Bounds on the torsion barrier of HPOH

HPOH is a chain H–P–O–H′ with dihedral angle τ (0° is cis), with z pointing from P to O and H in the yz plane on the +y side. The geometries, and the symmetries whose lowest states are wanted, are (each labelled in its own group):
τ | P–H | P–O | O–H′ | ∠HPO | ∠H′OP | state | configuration
0° | 1.45 Å | 1.67 Å | 0.97 Å | 99° | 115° | ²A″ in Cs | 8a′² 2a″² 9a′² 10a′² 3a″¹
90° | 1.45 Å | 1.67 Å | 0.97 Å | 99° | 115° | ²A in C₁ | 9a² 10a² 11a² 12a² 13a¹
180° | 1.43 Å | 1.68 Å | 0.97 Å | 94° | 109° | ²A″ in Cs | 8a′² 9a′² 2a″² 10a′² 3a″¹

At each geometry Ĥ is the Coulomb Hamiltonian of 9 electrons (16 more are frozen) in 8 orbitals: the highest occupied orbitals of restricted Hartree–Fock in cc-pVTZ, and the virtual combinations that complete the STO-3G space by largest overlap. Its rounded integrals define a finite-basis problem, not the continuum one. Bound the energy differences, in mEh, from k Lanczos steps on each Hartree–Fock (HF) determinant. Bounds are rounded outwards. Widths are taken from the printed bounds; other table entries, intermediate steps and diagnostics use unrounded values.

As exceptions, Ritz differences, bounds on differences and percentages based on them come from bounds that are already rounded. The percentage after “at least” is rounded down.

Count each spectrum from its own HF energy (−416.791 Eh at 180°), so that the first Lanczos element is a₁ = 0. Later diagonal elements are a_k, and off-diagonal ones b_k. β is the second level rounded down, proved by an untimed Cholesky factorization of the whole matrix with its lowest state lifted. Percentages are the largest uncertified weights of excitations.
τ | HF energy | states | second level | β | largest part of b₁² | b₁ | a₂ | b₂
0° | 0.91009 | 1148 | 89% 2a″ → 3a″ | 242 | 16% 8a′² → 13a′² | 213.70 | 1506.07 | 493.70
90° | 4.43675 | 2352 | 97% 12a → 13a | 90 | 20% 9a² → 16a² | 207.68 | 1500.66 | 483.72
180° | 0 | 1148 | 88% 2a″ → 3a″ | 237 | 21% 8a′² → 13a′² | 213.07 | 1497.23 | 487.55

The lowest Ritz value U is an upper bound, and Temple's U − σ²/(β − U) a lower one. Lehmann's, the best from the same moments, is the lowest level after adding the diagonal element that makes β an eigenvalue. Take k = 2. At 180°, U = 1497.23/2 − √(1497.23²/4 + 213.07²) ≈ −29.73, with the residual σ = 487.55×29.73/√(213.07² + 29.73²) = 67.38, so Temple gives −29.73 − 67.38²/266.73 ≈ −46.8. Lehmann's extra element is 237 + 487.55²/(1497.23 − 237 + 213.07²/237) = 400.7, which gives −45.0. At 90°, U = 1500.66/2 − √(1500.66²/4 + 207.68²) ≈ −28.21, with the residual σ = 483.72×28.21/√(207.68² + 28.21²) = 65.11, so Temple gives −28.21 − 65.11²/118.21 ≈ −64.1. Lehmann's extra element is 90 + 483.72²/(1500.66 − 90 + 207.68²/90) = 213.8, which gives −60.8.

To enclose the difference between 90° and 180° (uncertified, 6.521), start from that of the HF energies, add a bound on the first one's correlation energy, and subtract the opposite bound on the second's. The correlation energies shown use Lehmann's bound:
k | ms | correlation, 180° | correlation, 90° | Ritz difference (no bound) | Temple | Lehmann | width/difference
1 | 9 | [−191.6, 0] | [−479.3, 0] | 4.4 | [−474.9, 196.1] | [−474.9, 196.1] | 100
2 | 18 | [−45.0, −29.7] | [−60.8, −28.2] | 5.9 | [−30.0, 23.1] | [−26.7, 21.3] | 7.4
3 | 28 | [−35.4, −32.1] | [−37.2, −30.4] | 6.14 | [−2.7, 10.6] | [−0.7, 9.5] | 1.6
4 | 37 | [−33.74, −32.76] | [−33.0, −30.8] | 6.40 | [3.19, 7.96] | [4.19, 7.38] | 0.49
6 | 53 | [−33.31, −33.11] | [−31.47, −31.09] | 6.46 | [5.70, 7.03] | [6.07, 6.66] | 0.090
8 | 72 | [−33.250, −33.215] | [−31.214, −31.143] | 6.51 | [6.370, 6.632] | [6.437, 6.544] | 0.016
10 | 89 | [−33.245, −33.239] | [−31.173, −31.154] | 6.52 | [6.475, 6.553] | [6.502, 6.528] | 0.0040
12 | 110 | [−33.245, −33.243] | [−31.163, −31.158] | 6.52 | [6.511, 6.526] | [6.516, 6.524] | 0.0012

Against the uncertified −33.244 and −31.16, the printed upper bounds at k = 4 are off by 0.484 and 0.36, which cancel to 0.124 in their difference. In the enclosure they add, along with Lehmann's 0.496 and 1.84, to 3.18 before its own rounding. The first row to prove that 90° lies above 180° is k = 4. Correlation within this space raises the difference by at least 46%.

τ | largest weights (uncertified) | correlation, k = 12 | above 180° | kJ/mol | CCSD(T), kJ/mol
0° | 97% ROHF | [−33.243, −33.242] | [0.910, 0.914] | [2.38, 2.40] | 4.6
90° | 98% ROHF | [−31.163, −31.158] | [6.516, 6.524] | [17.10, 17.13] | 19.9
180° | 97% ROHF | [−33.245, −33.243] | 0 | 0 | 0

No other symmetry of the same spin in this space falls below these bounds. So in this model any path from 180° through the 90° geometry climbs at least 17.10 kJ/mol; other paths are not bounded. The last column, uncertified, correlates the valence electrons in all of cc-pVTZ. It puts 90° 16% above the middle of its interval, an effect of the small space that the bounds do not cover.